Ground state of 6 particles with the logarithmic repulsion −ln r in a 2D harmonic trap

6 identical classical particles move in 2 dimensions, each with the energy U = ρ²/2 at distance ρ from the centre. Each of the 15 pairs adds v = −ln r, with r the straight-line distance. Enclose the lowest energy E₀ over all configurations.

Bounds, including the cost of any other n, are rounded outwards (lower ones down, upper ones up). Gaps come from the printed bounds.

The tangent in r² at r = 2.45 gives v ≥ −0.39609 − 0.083299r² (rounded outwards). As Σ_pairs r² ≤ 6 Σρ², each particle is left with U − 0.499794ρ² ≥ 0, and E₀ ≥ −5.95. A regular 6-gon at ρ = 1.58 has the distances 1.58, 2.737, 3.16. Unrounded, they give v = −0.457425, −1.00673, −1.15057, with U = 1.2482, so E₀ ≤ −4.7474.

The best of 600 numerical descents (5 mirror lines), with its particles grouped by ρ, and with distances and energies from the unrounded positions:
particles | ρ | azimuths φ (°) | nearest r | ΣU | Σv within
1 | 0 | – | 1.732 | 0 | 0
5 | 1.732 | 0 72 144 216 288 | 1.732 | 7.500000 | −9.516656
Pairs between rows add −2.746531. The total, verified and rounded up, gives E₀ ≤ −4.76318.

Let K(x, x′) = Σ_m K_m(ρ, ρ′) cos m(φ − φ′). If each K_m is a positive semidefinite form in a few functions of ρ, then Σ_ij K, with i = j included, is a sum of squares. Subtracting it and sharing the one-body terms among the pairs gives E₀ ≥ 15 min [v − 2K(x, x′) + W(x) + W(x′)] with W = [U − K(x, x)]/5. With functions adapted to the trial configuration above, a semidefinite program picks K at sampled positions, and the minimum is then bounded rigorously on small cells, and far out by the growth of U. Its dual, the relaxed optimum, is a pair distribution that no configuration need have. The table gives its (uncertified) particle count and mean ρ in zones cut midway between the rows above. Gaps are relative to 6a|v′(a)| = 6.00, with a = 1.73 the median nearest distance.
functions for m = 0, 1, … | relaxed optimum | lower bound | gap | seconds
2 1 1 | 0.17 at 0.23, 5.83 at 1.56 | −5.121 | 6.0% | 5.9
3 1 1 1 | 0.28 at 0.73, 5.72 at 1.52 | −4.960 | 3.3% | 4.9
4 2 2 2 1 1 | 0.56 at 0.28, 5.44 at 1.66 | −4.7787 | 0.26% | 6.8
5 4 3 3 2 2 1 1 | 1 at ≈0, 5 at 1.73 | −4.76340 | 0.0037% | 7.0

A harmonic costs nothing on a thin ring where its own sum vanishes. On the trial's largest row, the unrounded angles give Σ_ij cos m(φ − φ′) = 0, 0, 0, 0, 25, 0, 0 for m = 1 to 7. Most of the best kernel's gap of 0.00022 is lost in passing from sampled positions to whole cells.

The number n of particles with ρ < 0.875 is 1 in the trial and 1 in the best kernel's relaxed optimum. Once n is fixed, pairs with two, one or no particles there can have separate minima. For n = 1 a new kernel gives 5 × (−0.30031094) + 10 × (−0.32623011) ≥ −4.76386. One more kernel is made for n = 0 and one for n = 2 to 6 together (25 s in all), and each n takes the best bound from any kernel, the earlier ones included:
n | E, at least
0 | −4.74787
1 | −4.76340
2 | −4.59980
3 | −4.43289
4 to 6 | −4.27984
Every ground state thus has n = 1, and any other n costs at least 0.015 more. In all, −4.76340 ≤ E₀ ≤ −4.76318, a gap of 0.0037% against the tangent's 20%.